A self-gravitating Bose mixture of 4 + 3 particles with masses 1 and 2

In the 3D continuum (ħ = 1), 4 bosons A of mass 1 and 3 bosons B of mass 2 attract through −g/r, with g = 1 for AA, 4 for BB and 2 for AB. Bound the lowest energy E at zero total momentum.

Final and intermediate bounds are rounded outwards (lower ones down, upper ones up). Gaps come from the printed bounds.

1. Sharing the kinetic energy. Give like pairs k = (pᵢ − pⱼ)/2, and unlike ones, with i in A, k = xpᵢ − ypⱼ, where x + y = 1. Each k is conjugate to its pair's separation, so if the kinetic energy is Σ ak², H is a sum of hydrogen atoms, each at least −g²/(4a). Let S and S′ be each species' sum of p², and ±Q its total momentum. Then Σ k² is (4S − Q²)/4 over AA, (3S′ − Q²)/4 over BB, and 3x²S + 4y²S′ + 2xyQ² over AB. Matching the kinetic energy fixes the three a. The best x below comes from a scan.
x = 1/2: (17/49)(4S − Q²)/4 + (3/49)(3S′ − Q²)/4 + (10/49)(3S/4 + S′ + Q²/2) = S/2 + S′/4,
so E ≥ −(6·1²/(17/49) + 3·4²/(3/49) + 12·2²/(10/49))/4 = −44051/170 ≥ −259.2.
x = 2/3: 0.2(4S − Q²)/4 + 0.2(3S′ − Q²)/4 + 0.225(4S/3 + 4S′/9 + 4Q²/9) = S/2 + S′/4,
so E ≥ −(6·1²/0.2 + 3·4²/0.2 + 12·2²/0.225)/4 = −725/6 ≥ −120.9.
x = 3/4: (17/169)(4S − Q²)/4 + (43/169)(3S′ − Q²)/4 + (40/169)(27S/16 + S′/4 + 3Q²/8) = S/2 + S′/4,
so E ≥ −(6·1²/(17/169) + 3·4²/(43/169) + 12·2²/(40/169))/4 ≥ −112.8.

2. Local energy. For ψ > 0, E is at least the least Hψ/ψ (Barta). Take a product of e^(−cr) over pairs, with c = μg and μ the reduced mass. Every 1/r cancels, each pair leaves −c²/(2μ), and each angle leaves −w cos θ, with w the product of the corner's two c over its mass. Maximize each triangle's three angles together. With unit vectors eᵢ along the opposite sides, taken round the triangle, Σ wᵢ cos θᵢ = w₁w₂w₃(Σ 1/wᵢ² − |Σ eᵢ/wᵢ|²)/2. Drop the square, unless one 1/w outweighs the other two: then the maximum is on a line, the two larger w less the smallest. Here c = 1/2 for AA, 4 for BB and 4/3 for AB, and the pairs leave −6·(1/4) − 3·8 − 12·(4/3) = −83/2.
Four triangles AAA: w = 1/4, 1/4, 1/4 give at most 3·(1/4)/2 = 0.375
18 triangles AAB: w = 2/3, 2/3, 8/9 give at most ((8/9)·(2/3)/(2/3) + (8/9)·(2/3)/(2/3) + (2/3)·(2/3)/(8/9))/2 ≤ 1.139
Twelve triangles ABB: w = 16/9, 8/3, 8/3 give at most ((8/3)·(8/3)/(16/9) + (8/3)·(16/9)/(8/3) + (8/3)·(16/9)/(8/3))/2 ≤ 3.778
One triangle BBB: w = 8, 8, 8 give at most 3·8/2 = 12
So E ≥ −83/2 − 4·0.375 − 18·1.139 − 12·3.778 − 12 ≥ −120.9.

3. Product states. Any state bounds E from above, by −V²/(4T) after the best dilation, where V is its attraction and T its kinetic energy less the centre of mass's. N particles of mass m add N(1/m − 1/10)⟨p²⟩/2 to T. Clouds from e^(−ar) and e^(−br) have ⟨1/r₁₂⟩ = ab(a² + 3ab + b²)/(a + b)³, which is 5a/8 at a = b. For e^(−ar²/2) and e^(−br²/2) it's 2√(ab/(π(a + b))). T is 1.8 of an A's ⟨p²⟩ plus 0.6 of a B's.
With A in e^(−6r) and B in e^(−11r), T = 1.8·36 + 0.6·121 = 137.4 and V = 6·5·6/8 + 12·5·11/8 + 24·6·11·(6² + 3·6·11 + 11²)/17³ ≥ 219.45. So E ≤ −219.45²/(4·137.4) ≤ −87.6.
With A in e^(−r²/2) and B in e^(−3r²/2), T = 1.5·(1.8 + 0.6·3) = 5.4 and V = (2/√π)(6·√(1/2) + 12·√(3/2) + 24·√(3/4)) ≥ 44.823. So E ≤ −44.823²/(4·5.4) ≤ −93.0.

Result: −112.8 ≤ E ≤ −93.0. Relative to the trial state's total binding, 93.0, the gaps are 179% (shared kinetic energy at x = 1/2), 30.0% (shared kinetic energy at x = 2/3), 21.3% (shared kinetic energy at x = 3/4) and 30.0% (local energy). Alone, each species' energy is at least −N²(N − 1)mg²/16 (Hall–Post), or −3 − 36 in all, so mixing gains at least 54.

Second case. 4 bosons A of mass 1 and 3 bosons B of mass 2 attract through −g/r, with g = 1 for AA, 1 for BB and 1 for AB.

1. Sharing the kinetic energy.
x = 1/2: (17/49)(4S − Q²)/4 + (3/49)(3S′ − Q²)/4 + (10/49)(3S/4 + S′ + Q²/2) = S/2 + S′/4,
so E ≥ −(6·1²/(17/49) + 3·1²/(3/49) + 12·1²/(10/49))/4 = −10633/340 ≥ −31.28.
x = 2/3: 0.2(4S − Q²)/4 + 0.2(3S′ − Q²)/4 + 0.225(4S/3 + 4S′/9 + 4Q²/9) = S/2 + S′/4,
so E ≥ −(6·1²/0.2 + 3·1²/0.2 + 12·1²/0.225)/4 = −295/12 ≥ −24.59.
x = 5/8: (59/243)(4S − Q²)/4 + (41/243)(3S′ − Q²)/4 + (160/729)(75S/64 + 9S′/16 + 15Q²/32) = S/2 + S′/4,
so E ≥ −(6·1²/(59/243) + 3·1²/(41/243) + 12·1²/(160/729))/4 ≥ −24.30.

2. Local energy. Here c = 1/2 for AA, 1 for BB and 2/3 for AB, and the pairs leave −6·(1/4) − 3·(1/2) − 12·(1/3) = −7.
Four triangles AAA: w = 1/4, 1/4, 1/4 give at most 3·(1/4)/2 = 0.375
18 triangles AAB: w = 1/3, 1/3, 2/9 give at most ((1/3)·(1/3)/(2/9) + (1/3)·(2/9)/(1/3) + (1/3)·(2/9)/(1/3))/2 ≤ 0.4723
Twelve triangles ABB: w = 4/9, 1/3, 1/3 give at most ((4/9)·(1/3)/(1/3) + (4/9)·(1/3)/(1/3) + (1/3)·(1/3)/(4/9))/2 ≤ 0.5695
One triangle BBB: w = 1/2, 1/2, 1/2 give at most 3·(1/2)/2 = 0.75
So E ≥ −7 − 4·0.375 − 18·0.4723 − 12·0.5695 − 0.75 ≥ −24.59.

3. Product states. T is 1.8 of an A's ⟨p²⟩ plus 0.6 of a B's.
With A in e^(−5r) and B in e^(−7r), T = 1.8·25 + 0.6·49 = 74.4 and V = 6·5·5/8 + 3·5·7/8 + 12·5·7·(5² + 3·5·7 + 7²)/12³ ≥ 75.381. So E ≤ −75.381²/(4·74.4) ≤ −19.09.
With A in e^(−5r²/2) and B in e^(−9r²/2), T = 1.5·(1.8·5 + 0.6·9) = 21.6 and V = (2/√π)(6·√(5/2) + 3·√(9/2) + 12·√(45/14)) ≥ 42.161. So E ≤ −42.161²/(4·21.6) ≤ −20.57.

Result: −24.30 ≤ E ≤ −20.57. Relative to the trial state's total binding, 20.57, the gaps are 52.1% (shared kinetic energy at x = 1/2), 19.5% (shared kinetic energy at x = 2/3), 18.1% (shared kinetic energy at x = 5/8) and 19.5% (local energy). Alone, each species' energy is at least −N²(N − 1)mg²/16 (Hall–Post), or −3 − 9/4 in all, so mixing gains at least 15.32.

Third case. 4 bosons A of mass 1 and 3 bosons B of mass 2 attract through −g/r, with g = 2 for AA, 1 for BB and 1 for AB.

1. Sharing the kinetic energy.
x = 1/2: (17/49)(4S − Q²)/4 + (3/49)(3S′ − Q²)/4 + (10/49)(3S/4 + S′ + Q²/2) = S/2 + S′/4,
so E ≥ −(6·2²/(17/49) + 3·1²/(3/49) + 12·1²/(10/49))/4 = −15043/340 ≥ −44.25.
x = 2/3: 0.2(4S − Q²)/4 + 0.2(3S′ − Q²)/4 + 0.225(4S/3 + 4S′/9 + 4Q²/9) = S/2 + S′/4,
so E ≥ −(6·2²/0.2 + 3·1²/0.2 + 12·1²/0.225)/4 = −565/12 ≥ −47.09.
x = 0.56: (557/1849)(4S − Q²)/4 + (213/1849)(3S′ − Q²)/4 + (3125/14792)(0.9408S + 0.7744S′ + 0.4928Q²) = S/2 + S′/4,
so E ≥ −(6·2²/(557/1849) + 3·1²/(213/1849) + 12·1²/(3125/14792))/4 ≥ −40.63.

2. Local energy. Here c = 1 for AA, 1 for BB and 2/3 for AB, and the pairs leave −6 − 3·(1/2) − 12·(1/3) = −23/2.
Four triangles AAA: w = 1, 1, 1 give at most 3·1/2 = 1.5
18 triangles AAB: w = 2/3, 2/3, 2/9 give at most 2/3 + 2/3 − 2/9 ≤ 1.112
Twelve triangles ABB: w = 4/9, 1/3, 1/3 give at most ((4/9)·(1/3)/(1/3) + (4/9)·(1/3)/(1/3) + (1/3)·(1/3)/(4/9))/2 ≤ 0.5695
One triangle BBB: w = 1/2, 1/2, 1/2 give at most 3·(1/2)/2 = 0.75
So E ≥ −23/2 − 4·1.5 − 18·1.112 − 12·0.5695 − 0.75 = −45.1.

3. Product states. T is 1.8 of an A's ⟨p²⟩ plus 0.6 of a B's.
With A in e^(−5r) and B in e^(−6r), T = 1.8·25 + 0.6·36 = 66.6 and V = 12·5·5/8 + 3·5·6/8 + 12·5·6·(5² + 3·5·6 + 6²)/11³ ≥ 89.591. So E ≤ −89.591²/(4·66.6) ≤ −30.12.
With A in e^(−3r²/2) and B in e^(−2r²), T = 1.5·(1.8·3 + 0.6·4) = 11.7 and V = (2/√π)(12·√(3/2) + 3·√2 + 12·√(12/7)) ≥ 39.099. So E ≤ −39.099²/(4·11.7) ≤ −32.66.

Result: −40.63 ≤ E ≤ −32.66. Relative to the trial state's total binding, 32.66, the gaps are 35.5% (shared kinetic energy at x = 1/2), 44.2% (shared kinetic energy at x = 2/3), 24.4% (shared kinetic energy at x = 0.56) and 38.1% (local energy). Alone, each species' energy is at least −N²(N − 1)mg²/16 (Hall–Post), or −12 − 9/4 in all, so mixing gains at least 18.41.